A two-dimensional donor with Rashba and Dresselhaus couplings, in a Zeeman field

In effective atomic units, H = ½p² + σ_xp_y − ½σ_z − 1/r, with Pauli matrices σ. The Rashba and Dresselhaus constants are 0.5 and 0.5, with x along [110]. Enclose E, the lowest level with J_z = L_z + σ_z/2 ≡ −1/2 mod 2, in the 2D continuum.

Bounds, including intermediate ones, are rounded outwards (lower ones down, upper ones up). Gaps and percentages come from the printed numbers.

Without the attraction, H₀ has the lowest band ½p² − √(p_y² + 0.5²). At its minimum the spin makes an angle with the field whose cosine is 0.5, and the energy is E₀ = −1²/2 − 0.5²/2 = −0.625.

Absorbing the coupling into a matrix gauge field costs at most 1/2, so the diamagnetic inequality gives E ≥ −2 − 0.5 − 0.5 = −3. Giving 0.33p² to the attraction puts its lowest level in this sector, n = 1/2, at −2/0.66. Then the band of H₀ − 0.33p² starts at −1²/0.68 − 0.34·0.5²/2 ≥ −1.514. Together, E ≥ −4.545. From above, the trial function e^(−λr) with n, m, spin = 1/2, 0, ↓ has ⟨H⟩ = 0.5λ² − 2λ + 0.5, and λ = 2 gives E ≤ −1.5.

To prove E ≥ ε, show that H − ε has no negative eigenvalue. For a share t of the kinetic energy, write H − ε = [t(p² + λ²)/2 − 1/r] + W. The bracket is diagonal in the Sturmians, which are Coulomb functions with the common exponent λ and ⟨1/r⟩ = 1. Its entries are tλn − 1, with n = radial nodes + |m| + ½, so only the first few are negative. If W ≥ 0, then W ≥ WP(PWP)⁻¹PW for any projector P (Aronszajn), and with P on a few Sturmians that leaves a finite matrix. For one function φ, with w = ⟨s, Wφ⟩ on each Sturmian s, the determinant changes sign, so that one negative eigenvalue is lifted, if ⟨φ, Wφ⟩ + Σw²/(tλn − 1) < 0. Sturmians left out of a table have w = 0.

Take t = 0.54, λ = 2.2 and ε = −2.46. Then the band of H₀ − 0.27p² starts at −1²/0.92 − 0.46·0.5²/2 ≥ −1.14446. That is at least ε + tλ²/2 = −1.1532, so W ≥ 0. For the single Sturmian φ with n, m, spin = 1/2, 0, ↓,
  Wφ = [0.506/r + 0.04 + σ_xp_y − ½σ_z]φ.
The table has each operator's element between s and φ at λ = 1. By scaling, w is their sum with the weights 0.04/2.2 ≈ 0.018182, 1 and −0.5/2.2 ≈ −0.22727, plus 0.506 for s = φ.
s (n, m, spin) | overlap | σ_xp_y | σ_z | w | tλn − 1 | w²/(tλn − 1)
1/2, 0, ↓ | 1/2 | 0 | −1/2 | 0.6287 | −0.406 | −0.9736
3/2, 0, ↓ | −1/2 | 0 | 1/2 | −0.1227 | 0.782 | 0.01925
3/2, 1, ↑ | 0 | √2/4 | 0 | 0.3536 | 0.782 | 0.1599
3/2, −1, ↑ | 0 | −√2/4 | 0 | −0.3536 | 0.782 | 0.1599
The last column and ⟨φ, Wφ⟩ = 0.6287 add up to −0.0059 < 0. That lifts the bracket's only negative entry, so E ≥ −2.46.

A mixture φ = Σ c·s does better, at t = 0.54, λ = 2 and ε = −2.25. Then the band of H₀ − 0.27p² starts at −1²/0.92 − 0.46·0.5²/2 ≥ −1.14446. That covers ε + tλ²/2 = −1.17. With ⟨X⟩ for ⟨s, Xφ⟩ at λ = 2,
  w = ⟨s, Wφ⟩ = 0.92·n·c + 0.25⟨1⟩ + ⟨σ_xp_y⟩ − 0.5⟨σ_z⟩.
s (n, m, spin) | c | ⟨1⟩ | ⟨σ_xp_y⟩ | ⟨σ_z⟩ | w | tλn − 1 | w²/(tλn − 1)
1/2, 0, ↓ | 15 | 3.500 | −1.414 | −3.500 | 8.111 | −0.46 | −143.0
3/2, 0, ↓ | 1 | −3.000 | 0 | 3.000 | −0.8700 | 0.62 | 1.221
3/2, 1, ↑ | −2 | −1.500 | 5.303 | −1.500 | 2.918 | 0.62 | 13.73
3/2, −1, ↑ | 2 | 1.500 | −5.303 | 1.500 | −2.918 | 0.62 | 13.73
5/2, 0, ↓ | 0 | −0.5000 | 1.414 | 0.5000 | 1.039 | 1.7 | 0.64
5/2, 1, ↑ | 0 | 0.8660 | 0.6124 | 0.8660 | 0.3959 | 1.7 | 0.092
5/2, −1, ↑ | 0 | −0.8660 | −0.6124 | −0.8660 | −0.3959 | 1.7 | 0.092
5/2, 2, ↓ | 0 | 0 | −1.732 | 0 | −1.732 | 1.7 | 1.765
5/2, −2, ↓ | 0 | 0 | −1.732 | 0 | −1.732 | 1.7 | 1.765
Here Σ cw = 109.1 and the last column sums to −110.0. Their total is negative, so E ≥ −2.25.

Now P takes all Sturmians with n ≤ N. The upper bound is Rayleigh–Ritz's in the same shells, with its own λ, and both are checked in interval arithmetic.
N | functions | λ | t | lower | upper | gap/binding | seconds, given λ
1/2 | 1 | 2.3 | 0.51 | −2.47 | −1.50 | 0.62 | 0.009
3/2 | 4 | 2.1 | 0.51 | −2.232 | −2.122 | 0.070 | 0.009
5/2 | 9 | 2.1 | 0.5 | −2.1933 | −2.1840 | 0.0059 | 0.009
9/2 | 25 | 2.1 | 0.506 | −2.190828 | −2.190764 | 4.1e-5 | 0.01
13/2 | 49 | 2.1 | 0.5 | −2.19081393 | −2.19081354 | 2.5e-7 | 0.01
λ and t are only roughly tuned in each row, so a row can do worse than an earlier bound. The binding energy obeys 1.56581354 ≤ E₀ − E ≤ 1.56581393, and relative gaps use its lower end. The earlier lower bounds fall short of the best upper one by 52% (diamagnetic inequality), 150% (shared kinetic energy), 17% (one-function projection) and 3.8% (mixture).

Perturbation theory from −2 adds 0.5 at first order, and −0.5 (|m| = 1) at second order. Its total, −2.000, is above the best upper bound by 12% of the binding energy.

Keeping only the lowest angular momenta, at N = 9/2 and the same λ, with t searched afresh:
max abs(m) | its weight in ψ at N = 13/2 (uncertified) | lower | upper
0 | 0.7319 | −2.43 | −1.50
1 | 0.2506 | −2.225 | −2.134
2 | 0.0157 | −2.1928 | −2.1862
3 | 0.0017 | −2.19103 | −2.19043

The best Ritz function's moments (uncertified), with the first trial's in brackets, are ⟨1/r⟩ ≈ 3.65 (4.00), ⟨r⟩ ≈ 0.571 (0.500), ⟨σ_xp_y⟩ ≈ −1.23 (0) and ⟨σ_z⟩ ≈ −0.495 (−1.00).

Other levels, bounded the same way:
sector | level | lower | upper | level − E ≥ | ≤
J_z ≡ 1/2 mod 2 | 1 | −2.8882 | −2.8881 | −0.6974 | −0.6972

The sector's lowest level of H + gσ_z is concave in g, and its slope is the mean ⟨σ_z⟩. So the chords between lower bounds at ±g and E ≤ −2.19081354 enclose that mean.
g | lower at g | lower at −g | mean ≥ | ≤
0.1 | −2.24327949 | −2.14448393 | −0.525 | −0.463
0.01 | −2.19579800 | −2.18589115 | −0.4985 | −0.4922
0.002 | −2.19180586 | −2.18982444 | −0.4962 | −0.4945